Free energy of the spin-½ XXZ model on the triangular lattice at T = 8

The infinite triangular lattice has a site at each integer (x,y). Bonds join sites that differ by (1,0), (0,1) or (1,−1). Each site has Pauli matrices X, Y, Z, and H is the sum of XᵢXⱼ + YᵢYⱼ − 2 ZᵢZⱼ over bonds. Bound f = −T ln tr e^(−H/T) per site.

Bounds are rounded outwards (lower ones down, upper ones up). Gaps and their scale Δ come from the printed numbers, and Δ is rounded up.

Cover the lattice with copies of a tile of N sites. The product of their Gibbs states gives Nf ≤ −T ln tr e^(−H_tile/T) + ⟨cut bonds⟩ (Gibbs–Bogoliubov). For a lower bound, put bonds related by H's symmetries in one class, and divide each coupling in the tile by the share of its class that the tiles keep. H is then the mean of that tiling's symmetric images, and as f is concave in H, Nf is at least the scaled tile's free energy.

The tile 1 = (0,−1), 2 = (0,0), repeated by (1,0) and (0,2), has these levels, with Sᶻ = ΣZᵢ/2.
Sᶻ = 0: on ↑↓, ↓↑, [2, 2; 2, 2] gives 0, 4
Sᶻ = ±1: −2
The trace is 2e^(1/4) + 1 + e^(−1/2) ≈ 4.1746, and the cut bonds average zero, so f ≤ −5.7160. Scaling 1–2 by 6 makes the trace 2e^(3/2) + 1 + e^(−3) ≈ 10.0132, so f ≥ −9.2157.

The tile 1 = (0,0), 2 = (1,0), 3 = (0,1), repeated by (3,0) and (1,1), has these levels.
Sᶻ = ±1/2: on ↑↑↓, ↑↓↑, ↓↑↑, [2, 2, 2; 2, 2, 2; 2, 2, 2] gives 0 (×2), 6
Sᶻ = ±3/2: −6
The trace is 2e^(3/4) + 4 + 2e^(−3/4) ≈ 9.179, so f ≤ −5.9117. Scaling 1–2, 1–3, 2–3 by 3 makes the trace 2e^(9/4) + 4 + 2e^(−9/4) ≈ 23.1863, so f ≥ −8.3829.

The tile 1 = (0,−1), 2 = (1,−1), 3 = (−1,0), 4 = (0,0), repeated by (2,0) and (0,2), has these levels.
Sᶻ = 0: on ↑↑↓↓, ↑↓↑↓, ↑↓↓↑, ↓↑↑↓, ↓↑↓↑, ↓↓↑↑, [2, 0, 2, 2, 2, 0; 0, 2, 2, 2, 0, 2; 2, 2, 6, 0, 2, 2; 2, 2, 0, 6, 2, 2; 2, 0, 2, 2, 2, 0; 0, 2, 2, 2, 0, 2] gives 5 − √33, 0 (×2), 4, 6, 5 + √33
Sᶻ = ±1: on ↑↑↑↓, ↑↑↓↑, ↑↓↑↑, ↓↑↑↑, [2, 2, 2, 2; 2, −2, 0, 2; 2, 0, −2, 2; 2, 2, 2, 2] gives −4, −2, 0, 6
Sᶻ = ±2: −10
The trace is 2e^(5/4) + 2e^(1/2) + 2e^(1/4) + e^(0.09) + 4 + … ≈ 20.228, so f ≤ −6.0141. Scaling 1–2, 1–3, 1–4, 2–4, 3–4 by 12/5 makes the trace 2e^(3) + 2e^(6/5) + 2e^(3/5) + e^(0.22) + 4 + … ≈ 56.5427, so f ≥ −8.0700.

The tile 1 = (−1,0), 2 = (0,0), 3 = (1,0), 4 = (−1,1), 5 = (0,1), repeated by (5,0) and (2,1), has these levels.
Sᶻ = ±1/2: −3.533, −3.399, −0.833, −0.400, 0, 3.225, 6.163, 6.311, 7.636, 12.830
Sᶻ = ±3/2: on ↑↑↑↑↓, ↑↑↑↓↑, ↑↑↓↑↑, ↑↓↑↑↑, ↓↑↑↑↑, [−2, 2, 2, 2, 0; 2, −2, 0, 2, 2; 2, 0, −6, 2, 0; 2, 2, 2, 2, 2; 0, 2, 0, 2, −6] gives −5 − √5, −1 − √37, −5 + √5, −2, −1 + √37
Sᶻ = ±5/2: −14
With them unrounded, the trace is 2e^(7/4) + 2e^(0.90) + 2e^(0.89) + 2e^(0.44) + 2e^(0.42) + … ≈ 44.585, so f ≤ −6.0758. Scaling 1–2, 2–3, 1–4, 2–4, 2–5, 3–5, 4–5 by 15/7 makes the trace 2e^(15/4) + 2e^(1.94) + 2e^(1.90) + 2e^(0.95) + 2e^(0.91) + … ≈ 139.16, so f ≥ −7.8970.

These are the bounds from the most compact tiles found, with times that leave out that search.
N | bonds kept | f ≥ | f ≤ | time
2 | 1 of 6 | −9.2157 | −5.7160 | <0.01 s
3 | 3 of 9 | −8.3829 | −5.9117 | <0.01 s
4 | 5 of 12 | −8.0700 | −6.0141 | <0.01 s
5 | 7 of 15 | −7.8970 | −6.0758 | 0.02 s
6 | 9 of 18 | −7.7887 | −6.1171 | 0.01 s
7 | 12 of 21 | −7.6289 | −6.2146 | 0.02 s
8 | 14 of 24 | −7.5916 | −6.2287 | 0.03 s
9 | 16 of 27 | −7.5635 | −6.2398 | 0.06 s
10 | 19 of 30 | −7.4765 | −6.2965 | 0.2 s
11 | 21 of 33 | −7.4655 | −6.2994 | 0.6 s
12 | 24 of 36 | −7.4068 | −6.3425 | 3 s

Now order the sites by y, then x. Give each a shield, a few earlier sites, and let h be its bonds to earlier sites. By strong subadditivity, f is at least the mean over sites of ⟨h⟩ − T[S(site and shield) − S(shield)]. Each term alone is at least −T ln λmax(R), where R is e^(−h/T) traced over the site.
(0,0) has the earlier neighbours (−1,0), (1,−1), (0,−1), and R has eigenvalues 2.087 (×4), 2.252 (×2), 2.654 (×2). Its shield then grows by (2,−1), (3,−1), (−2,0).
So −8 ln(2.654) gives f ≥ −7.81. The Markov entropy decomposition instead minimizes that mean over density matrices that agree wherever their images under H's symmetries overlap, with shields grown to k sites. Its gap to the best tiling's f ≤ −6.3425 is given relative to Δ = 1.39, the most that the best lower bound lets f lie below −T ln 2.
k | unknown averages | f ≥ | gap/Δ | time
3 | 11 | −7.2183 | 63% | 0.1 s
4 | 57 | −7.0239 | 49% | 0.2 s
5 | 248 | −6.9898 | 47% | 1 s
6 | 823 | −6.9259 | 42% | 11 s

These are some uncertified averages in the density matrices that attain those bounds, with a dash where none of them holds the sites.
average | k = 3 | k = 4 | k = 6
⟨XX⟩ on (0,0), (1,0) | −0.039 | −0.042 | −0.043
⟨ZZ⟩ on (0,0), (1,0) | 0.550 | 0.531 | 0.509
⟨ZZ⟩ on (0,0), (2,−1) | 0.924 | 0.544 | 0.433
⟨ZZ⟩ on (−1,0), (2,−1) | – | 0.766 | 0.498
⟨ZZ⟩ on (0,−1), (2,−1) | – | 0.744 | 0.427

For comparison, the high-temperature series −T ln 2 − 9T⁻¹ − 6T⁻² − (9/2)T⁻³ is no bound. It is set beside the bounds on f here.
T | k = 5 ≥ | tiles ≤ | series
32 | −22.471 | −22.370 | −22.468
16 | −11.700 | −11.475 | −11.677
8 | −6.990 | −6.342 | −6.773
4 | −6.024 | −4.449 | −5.468
2 | −6.001 | −4.121 | −7.949